Two-dimensional He⁺ in an anisotropic trap: a lower bound from the local energy, built term by term

An electron moves in the xz plane at distance r from a charge 2 fixed at the origin, and at distance ρ from the z axis. A harmonic trap centred on the origin has frequency 6 along z and 20 across. E is the ground-state energy. In atomic units
  H = −∇²/2 + V, with V = −2/r + 200ρ² + 18z².
A large variational calculation gives E ≈ −2.7801 (computed). The task is to prove a lower bound without a basis set.

The configurations are 0 ≤ ρ ≤ r, and V = −2/r + 18r² + 182ρ². The lowest state is unique and has no nodes, so it is a function of r and ρ². With Δ = ∇², off the axis,
  |∇r|² = 1, |∇ρ|² = 1, ∇r·∇ρ = ρ/r, Δr = 1/r, Δρ = 0.

The local energy of φ = exp(−S) is
  W = Hφ/φ = V + ΔS/2 − |∇S|²/2.
For any state ψ of this form, integration by parts gives ⟨ψ|H − W|ψ⟩ = ∫|∇ψ − ψ∇φ/φ|²/2 ≥ 0, so E ≥ inf W (Barta's inequality). Here S must be finite inside the region. It may have cusps, but no kink across a line, which would add a delta function to W. W is concave in the coefficients of S, so optimizing them is a convex problem with one constraint for each configuration, and only a few constraints are active. Adding a multiple of f to S changes W at the rate Δf/2 − ∇S·∇f. It can raise the best bound by at most its coefficient times the sum of these rates, weighted by the active constraints' Lagrange multipliers. Limits are for ε → 0⁺. Where W diverges, the constraint is that its leading coefficient is not negative, and the rates are those of that coefficient. The rates use the printed coefficients. Multipliers and optimized values are only computed. The multipliers add up to 1, apart from those where W diverges, and negligible ones are left out. “Proved” means that W ≥ the bound, with its denominators cleared, was verified rigorously for all configurations by Bernstein subdivision. Proved bounds are rounded down, and the gaps and their percentages come from the bounds and E as printed.

Start with S = αr, for which
  W = (α − 4)/(2r) − α²/2 + 18r² + 182ρ².
With α = 4.1, E ≥ −7.8 is proved, which leaves a gap of 5.0 to the computed E.
At the optimum, the active constraint is:
  (1) r = 0.12, ρ = 0 (along the axis): W = −α²/2 + 25α/6 − 30764/1875, multiplier 1
Constraint (1) lies on ρ = 0, where
  W = (α − 4)/(2r) − α²/2 + 18r².

Each new term comes from a scan of simple ones, with constants sized from the variational wave function. Every candidate in turn is added, with all the coefficients roughly optimized, and one is picked by how much of the gap it closes, with a penalty for a long Δf. The other candidates shown are sampled afterwards, favouring those that gain, but leaving out any that beat it or nearly tie. Pairs of the candidates shown are tried too, though some may be skipped. A pair is kept only if it looks clearly better than those tried that include the term picked and have no tiny coefficient. The search also tries dropping a term that it added earlier, or changing any constant in it. These tries are reported only when they are adopted.

Round 1. About 60 candidates are tried for a term βf, including these:
  f = ρ⁴/r³, Δf = 12ρ²/r³ − 15ρ⁴/r⁵.
  f = ρ⁴/(r³(0.05 + r)), Δf = 12ρ²/(r³(0.05 + r)) − 15ρ⁴/(r⁵(0.05 + r)) − 3ρ⁴/(r⁴(0.05 + r)²) + 2ρ⁴/(r³(0.05 + r)³).
  f = ln(0.5 + r), Δf = 2/(r(1 + 2r)²).
  f = ρ⁴/(0.02 + r²), Δf = 12ρ²/(0.02 + r²) − 20ρ⁴/(0.02 + r²)² + 8r²ρ⁴/(0.02 + r²)³.
  f = ln(0.05 + ρ²), Δf = 2/(0.05 + ρ²) − 4ρ²/(0.05 + ρ²)².
  f = rρ²/(0.05 + r), Δf = 2r/(0.05 + r) + 5ρ²/(r(0.05 + r)) − 7ρ²/(0.05 + r)² + 2rρ²/(0.05 + r)³.
  f = ln(0.03 + r² − ρ²), Δf = 2/(0.03 + r² − ρ²) − 4r²/(0.03 + r² − ρ²)² + 4ρ²/(0.03 + r² − ρ²)².
With all the coefficients optimized again:
  f | rate at (1) | best β | bound
  ρ⁴/r³ | 0 | no gain (meaning under about 1% of what is left to gain)
  ρ⁴/(r³(0.05 + r)) | 0 | no gain
  ln(0.5 + r) | −1.2 | −0.50 | −7.2
  ρ⁴/(0.02 + r²) | 0 | no gain
  ln(0.05 + ρ²) | 20 | 0.095 | −6.1
  rρ²/(0.05 + r) | 0.71 | 5.2 | −4.4
  ln(0.03 + r² − ρ²) | −14 | −0.042 | −7.1
Keep rρ²/(0.05 + r), so that S = αr + βrρ²/(0.05 + r).
With β = 5 and α = 4.2, E ≥ −4.39 is proved, which leaves a gap of 1.6.
At the optimum, the active constraints are:
  (1) r = 0.15, ρ = 0.15 (perpendicular to the axis): multiplier 0.64
  (2) r = 0.062, ρ = 0 (along the axis): multiplier 0.36
Constraint (1) lies on r = ρ, where
  W = (α − 4)/(2ρ) + 200ρ² + 7βρ/(2(0.05 + ρ)) − 7βρ²/(2(0.05 + ρ)²) + βρ³/(0.05 + ρ)³ − (α + 3βρ²/(0.05 + ρ) − βρ³/(0.05 + ρ)²)²/2.

Round 2. About 60 candidates are tried for a term γf, including these:
  f = ρ²/(0.5 + r), Δf = 2/(0.5 + r) − 5ρ²/(r(0.5 + r)²) + 2ρ²/(0.5 + r)³.
  f = ρ²/r, Δf = 2/r − 3ρ²/r³.
  f = (r² − ρ²)²/r², Δf = 12ρ²/r² − 12ρ⁴/r⁴.
  f = ρ⁴/(0.1 + r²), Δf = 12ρ²/(0.1 + r²) − 20ρ⁴/(0.1 + r²)² + 8r²ρ⁴/(0.1 + r²)³.
  f = r² − ρ², Δf = 2.
  f = (r² − ρ²)/(0.5 + r), Δf = 2/(0.5 + r) − 5r/(0.5 + r)² + 5ρ²/(r(0.5 + r)²) + 2r²/(0.5 + r)³ − 2ρ²/(0.5 + r)³.
With all the coefficients optimized again:
  f | rates at (1), (2) | weighted sum | best γ | bound
  ρ²/(0.5 + r) | −1.5, 1.8 | −0.31 | −0.36 | −4.32
  ρ²/r | −8.80, 16.1 | 0.16 | no gain
  (r² − ρ²)²/r² | 0, −0.52 | −0.19 | −0.11 | −4.36
  ρ⁴/(0.1 + r²) | 0.24, 0 | 0.15 | 0.96 | −4.29
  r² − ρ² | 1, 0.48 | 0.81 | 1.3 | −3.52
  (r² − ρ²)/(0.5 + r) | 1.5, 0.43 | 1.1 | 0.96 | −3.72
Keep r² − ρ², so that S = αr + βrρ²/(0.05 + r) + γ(r² − ρ²).
With γ = 1.3, β = 6.2 and α = 4.1, E ≥ −3.54 is proved, which leaves a gap of 0.76.
At the optimum, the active constraints are:
  (1) r = 0.197, ρ = 0.197 (perpendicular to the axis): multiplier 0.38
  (2) r = 0.043, ρ = 0 (along the axis): multiplier 0.32
  (3) r = 0.3, ρ = 0 (along the axis): multiplier 0.3

Round 3. About 60 candidates are tried for a term δf, including these:
  f = (r² − ρ²)/(0.02 + r²), Δf = 2/(0.02 + r²) − 12r²/(0.02 + r²)² + 12ρ²/(0.02 + r²)² + 8r⁴/(0.02 + r²)³ − 8r²ρ²/(0.02 + r²)³.
  f = rρ²/(0.05 + r²), Δf = 2r/(0.05 + r²) + 5ρ²/(r(0.05 + r²)) − 16rρ²/(0.05 + r²)² + 8r³ρ²/(0.05 + r²)³.
  f = ρ⁴/(0.05 + r)², Δf = 12ρ²/(0.05 + r)² − 18ρ⁴/(r(0.05 + r)³) + 6ρ⁴/(0.05 + r)⁴.
  f = ln(1/200 + ρ²), Δf = 2/(1/200 + ρ²) − 4ρ²/(1/200 + ρ²)².
With all the coefficients optimized again:
  f | rates at (1), (2), (3) | weighted sum | best δ | bound
  (r² − ρ²)/(0.02 + r²) | 17, 8.7, −16 | 4.4 | 0.0064 | −3.50
  rρ²/(0.05 + r²) | −4.1, 0.83, 2.1 | −0.66 | −0.61 | −3.20
  ρ⁴/(0.05 + r)² | −1.4, 0, 0 | −0.53 | −0.11 | −3.47
  ln(1/200 + ρ²) | −74, 200, 200 | 96 | 0.0014 | −3.46
Keep rρ²/(0.05 + r²), so that S = αr + βrρ²/(0.05 + r) + γ(r² − ρ²) + δrρ²/(0.05 + r²).
With δ = −0.6, γ = 1.3, β = 8.12 and α = 4.09, E ≥ −3.22 is proved, which leaves a gap of 0.44.
At the optimum, the active constraints are:
  (1) r = 0.185, ρ = 0 (along the axis): multiplier 0.55
  (2) r = 0.039, ρ = 0 (along the axis): multiplier 0.24
  (3) r = 0.32, ρ = 0.32 (perpendicular to the axis): multiplier 0.13
  (4) r = 0.16, ρ = 0.16 (perpendicular to the axis): multiplier 0.08

Round 4. About 60 candidates are tried for a term ηf, including these:
  f = ρ²/(0.05 + r)², Δf = 2/(0.05 + r)² − 10ρ²/(r(0.05 + r)³) + 6ρ²/(0.05 + r)⁴.
  f = ρ²/(r(0.2 + r)), Δf = 2/(r(0.2 + r)) − 3ρ²/(r³(0.2 + r)) − 3ρ²/(r²(0.2 + r)²) + 2ρ²/(r(0.2 + r)³).
  f = ln(0.1 + r²), Δf = 40/(1 + 10r²)².
  f = rρ²/(0.1 + r²), Δf = 2r/(0.1 + r²) + 5ρ²/(r(0.1 + r²)) − 16rρ²/(0.1 + r²)² + 8r³ρ²/(0.1 + r²)³.
With all the coefficients optimized again:
  f | rates at (1), (2), (3), (4) | weighted sum | best η | bound
  ρ²/(0.05 + r)² | 18, 130, −13, −34 | 37 | 0.0068 | −3.07
  ρ²/(r(0.2 + r)) | 14, 110, −12, −26 | 30 | 0.0044 | −3.09
  ln(0.1 + r²) | −1.50, 16.2, −21.1, −2.18 | 0.15 | no gain
  rρ²/(0.1 + r²) | 1.4, 0.38, −7.5, −0.49 | −0.15 | −0.11 | −3.20
Keep ρ²/(0.05 + r)², so that S = αr + βrρ²/(0.05 + r) + γ(r² − ρ²) + δrρ²/(0.05 + r²) + ηρ²/(0.05 + r)².
With η = 0.007, δ = −0.6, γ = 1.5, β = 8.25 and α = 4.01, E ≥ −3.08 is proved, which leaves a gap of 0.30.

In all, S = 4.01r + 8.25rρ²/(0.05 + r) + 1.5(r² − ρ²) − 0.6rρ²/(0.05 + r²) + 0.007ρ²/(0.05 + r)²
gives E ≥ −3.08. The gap is 6.0% of the first one. Optimized, all the terms give −3.07, and leaving out one that was added earlier would give:
  without rρ²/(0.05 + r): −4.40
  without r² − ρ²: −4.17
  without rρ²/(0.05 + r²): −3.31